24 bosons on Haldane's sphere at 2l = 10 with Coulomb repulsion

N = 24 bosons share the 11 orbitals of one Landau level on a sphere, a finite shell with l = 5. That is the value 2l = (1/2) N − 2 of the Read–Rezayi ν = 2 state. With n_m the number of pairs of angular momentum 2l − m (m even), and Haldane's pseudopotentials V_m as coefficients,
H = 0.9674 n₀ + 0.3812 n₂ + 0.2936 n₄ + 0.2576 n₆ + 0.2406 n₈ + 0.2343 n₁₀.
These are the rounded values for 1/r (in units of e²/εℓ) in the n = 0 Landau level, with r the chord in magnetic lengths ℓ and radius √5. There is no neutralizing background. Bound the ground-state energy E.

Bounds are rounded outwards (lower ones down, upper ones up), and the certificate's constant down. Gaps come from the printed numbers, and the shares of the excess are rounded to sum to 100%.

The 6 numbers n_m ≥ 0 sum to 276. Spread evenly over the pair states they give 143.72, the mean energy of all 1.3×10⁸ states. The occupations 4 0 0 0 12 0 0 0 0 8 0 of the L_z orbitals give E ≤ 123.11. An unrestricted condensate (0.1 s) gives E ≤ 125.49. Gaps to the best upper bound are given as shares of the 20.61 gained below that mean.

Minimizing ⟨H⟩ over mean n_m, under conditions that every state obeys, bounds E from below. The rank-k density multipole has the square G_k = 24 + 2 Σ R_k(m) n_m ≥ 0, where the 6j symbol in R_k(m) = 11(−1)^m{5 5 10−m; 5 5 k} makes it a polynomial in x = (10 − m)(11 − m)/60 − 1: R₁ = x, R₂ = (60 x² + x − 20)/39.
With G₁ alone, the minimum 93.43 has n₂ = 141.6 and n₄ = 134.4, where R₁ ≈ 0.200, −0.300 and G₁ = 0. Dually, with rounded multipliers, every V_m ≥ 0.3461 + 0.1752 R₁, and Σ R_k n_m ≥ −12, so E ≥ 276·0.3461 − 12·0.1752 ≥ 93.42.
With G₁ and G₂ alone, the minimum 105.57 has n₀ ≈ 16.88, n₂ ≈ 194.21 and n₁₀ = 714/11, where R₂ ≈ 0.577, −0.446, 1.000 and G₁ = G₂ = 0. Dually, again with rounded multipliers, every V_m ≥ 0.4150 + 0.4656 R₁ + 0.2848 R₂, so E ≥ 276·0.4150 − 12·0.7504 ≥ 105.53.
With G₁, …, G₃ alone, the minimum 115.84 has n₀ ≈ 40.30, n₂ ≈ 132.61, n₆ ≈ 88.62 and n₈ ≈ 14.48, where R₃ ≈ 0.330, −0.338, 0.295, −0.451 and G₁ = G₂ = G₃ = 0.
Each row gives the bound, and the multipole that its minimum violates most, both from unrounded n_m.
conditions | E ≥ | gap | worst multipole | time
G_k, k ≤ 1 | 93.43 | 144% | G₂ = −205 | <1 ms
G_k, k ≤ 2 | 105.57 | 85% | G₃ = −226 | <1 ms
G_k, k ≤ 3 | 115.84 | 35% | all ≥ 0 | <1 ms
Onsager's choice, subtracting the potential's own multipole expansion, gives 112.83 (gap 50%).

A rounded certificate for the full linear program subtracts
0.198 G₁ + 0.132 G₂ + 0.048 G₃
from H, leaving the constant −9.07200 and pair energies ≥ 0.45227. So E ≥ 276·0.45227 − 9.07200 ≥ 115.75. The best trial state's excess of 7.36 over that sits, by unrounded values, in G₁ (43%), G₂ (33%), G₃ (14%) and n₄ (8%), with the other 2% in smaller terms. The unrounded certificate, which isn't printed, proves the stronger 115.84.

In all, 115.84 ≤ E ≤ 123.11, with the lower bound from the unrounded certificate.

The mean n_m at each optimum, and the structure factor from all the unrounded n_m (uncertified):
m | x | spread evenly | linear program | best trial
0 | 0.83 | 87.82 | 40.30 | 53.21
2 | 0.20 | 71.09 | 132.61 | 111.05
4 | −0.30 | 54.36 | 0 | 24.51
6 | −0.67 | 37.64 | 88.62 | 65.62
8 | −0.90 | 20.91 | 14.48 | 21.61
10 | −1.00 | 4.18 | 0 | 0
G_k/24 for k = 1, …, 10, linear program: 0, 0, 0, 0.03, 7.93, 5.58, 0.41, 2.13, 4.64, 2.84.
Best trial: 0.67, 0.77, 0.90, 1.20, 6.05, 4.25, 1.96, 2.19, 4.06, 2.92.

Adding ⟨H⟩ ≤ 123.11 and extremizing each quantity proves that every ground state has 40.29 ≤ ⟨n₀⟩ ≤ 58.27, 55.77 ≤ ⟨n₂⟩ ≤ 136.58, ⟨G₅⟩ ≤ 190.39 and G₁ ≤ 36.7. As L(L + 1) = 30 G₁, its angular momentum is L ≤ 32, out of a possible 120.